Flux 0 or π in the t–J model on the two-leg ladder

Spin-½ electrons move on an infinite one-dimensional lattice with sites A and B in each cell, and the operators c are projected so that no site is doubly occupied. Each cell's bonds, with the far end's cell offset in brackets, are of two types:
  α (legs): A–A(1), B–B(1), with t = 1, J = 0.4
  β (rungs): A–B, with t = 1.5, J = 0.9
Each site has three bonds.

  H = Σ_bonds [−t T_ij + J(S_i·S_j − (1/4) n_i n_j)],

with T_ij = Σ_σ (c†_iσ c_jσ + h.c.), n_i = n_i↑ + n_i↓ and S_i the spin at i. In a second model t has the opposite sign on B–B(1) and A–B, in every cell. Which has the lower ground-state energy per site e, at n = 1/6, 1/4, 1/2, 2/3 and 3/4 electrons per site?

Bounds are rounded outwards (lower ones down, upper ones up), and a tiny safety margin can shift even round values. Gaps come from the printed numbers.

Only the product of signs around a ring matters. The mean diagonal element of the k-th power of the matrix −t_ij sums closed walks of k steps. For k = 2 to 6 it is 4.25, 0, 38.0625, 0 and 385.765625 in the first model, and 4.25, 0, 20.0625, 0 and 102.265625 in the second, so rings of four sites tell them apart.

Lower bounds come from Anderson's argument. In a symmetry-averaged state equivalent terms have equal means, so one cell of H − μ Σ n_i has the same mean as any cluster operator h with the same total coefficient for each type of term. That mean is at least the lowest level of h over all particle numbers. All sites are equivalent. In the second model the symmetries may change signs of c, so within a type a hopping on a reversed bond counts with a minus sign. The coefficients are optimized on the sites A0 B0 A1 B1 A2, and then on A0 B0 A1 B1 A2 B2 A3 B3 A4 B4, there with T_ij and S_i·S_j allowed on further pairs, in 6 s a point. Sites are named by position, so B1 is site B of cell 1. Upper bounds are from matrix-product states of bond dimension up to 56. The gap between the two is given relative to the energy that the upper bound gains over uncorrelated sites, filled at random.

For the first model at n = 1/2, with sites numbered from 1 as listed, the coefficients on five sites, at μ = −0.201, round to
  h = −0.712 T_13 − 0.566 T_24 − 0.722 T_35 − 0.183 T_12 − 1.317 T_34 − 0.216 S_1·S_3 + 0.406 S_2·S_4 + 0.61 S_3·S_5 − 0.143 S_1·S_2 + 1.043 S_3·S_4 − 0.038 n_1 n_3 − 0.407 n_2 n_4 + 0.245 n_3 n_5 + 0.076 n_1 n_2 − 0.301 n_3 n_4 − 0.381 n_1 + 0.013 n_2 + 0.265 n_3 + 0.578 n_4 − 0.073 n_5.
With 0, 1, 2, … electrons the lowest levels are about 0.00, −1.52, −2.190, −2.190, −2.14, −1.09. The proved minimum gives e ≥ [−2.1899 − 0.201]/2 ≥ −1.1955.

For the second, the coefficients on five sites, at μ = −0.77, round to
  h = −0.86 T_13 + 0.45 T_24 − 0.69 T_35 + 0.44 T_12 + 1.06 T_34 + 0.47 S_1·S_3 + 0.69 S_2·S_4 − 0.36 S_3·S_5 + 0.54 S_1·S_2 + 0.36 S_3·S_4 + 0.19 n_1 n_3 − 0.52 n_2 n_4 + 0.13 n_3 n_5 − 0.425 n_1 n_2 + 0.2 n_3 n_4 + 0.4 n_1 + 0.76 n_2 − 0.02 n_3 + 0.53 n_4 − 0.13 n_5.
The levels are about 0.00, −1.394, −1.394, −1.387, −1.30, 0.04. The proved minimum gives e ≥ [−1.3942 − 0.77]/2 = −1.0821. A separate certificate, not shown, has less rounded coefficients, and its own minimum over all particle numbers gives −1.0785.

The table's other lower bounds, including all those on 10 sites, come from separate certificates that are not shown. Unless stated otherwise, what follows uses the better lower bound in each row.
n | model | lower bound, 5 sites | lower bound, 10 sites | upper bound | uncorrelated sites | gap
1/6 | first | −0.5834 | −0.5549 | −0.5401 | −0.0059 | 2.8%
1/6 | second | −0.4167 | −0.4167 | −0.4047 | −0.0059 | 3.0%
1/4 | first | −0.8194 | −0.7697 | −0.7492 | −0.0133 | 2.8%
1/4 | second | −0.6251 | −0.6040 | −0.5859 | −0.0133 | 3.2%
1/2 | first | −1.1955 | −1.0888 | −1.0653 | −0.0531 | 2.3%
1/2 | second | −1.0785 | −1.0235 | −1.0156 | −0.0531 | 0.82%
2/3 | first | −1.1061 | −1.0237 | −1.0017 | −0.0944 | 2.4%
2/3 | second | −1.1082 | −1.0027 | −0.9773 | −0.0944 | 2.9%
3/4 | first | −0.9890 | −0.9382 | −0.9204 | −0.1195 | 2.2%
3/4 | second | −1.0304 | −0.9412 | −0.9196 | −0.1195 | 2.7%

The second energy minus the first lies, at
  n = 1/6: between −0.4167 + 0.5401 = 0.1234 and −0.4047 + 0.5549 = 0.1502, so the first model is lower.
  n = 1/4: between −0.6040 + 0.7492 = 0.1452 and −0.5859 + 0.7697 = 0.1838, so the first model is lower.
  n = 1/2: between −1.0235 + 1.0653 = 0.0418 and −1.0156 + 1.0888 = 0.0732, so the first model is lower.
  n = 2/3: between −1.0027 + 1.0017 = −0.001 and −0.9773 + 1.0237 = 0.0464, so these bounds do not decide. The trial energies differ by 0.0244.
  n = 3/4: between −0.9412 + 0.9204 = −0.0208 and −0.9196 + 0.9382 = 0.0186, so these bounds do not decide. The trial energies differ by 0.0008.
The 5-site bounds already decide n = 1/6 and 1/4.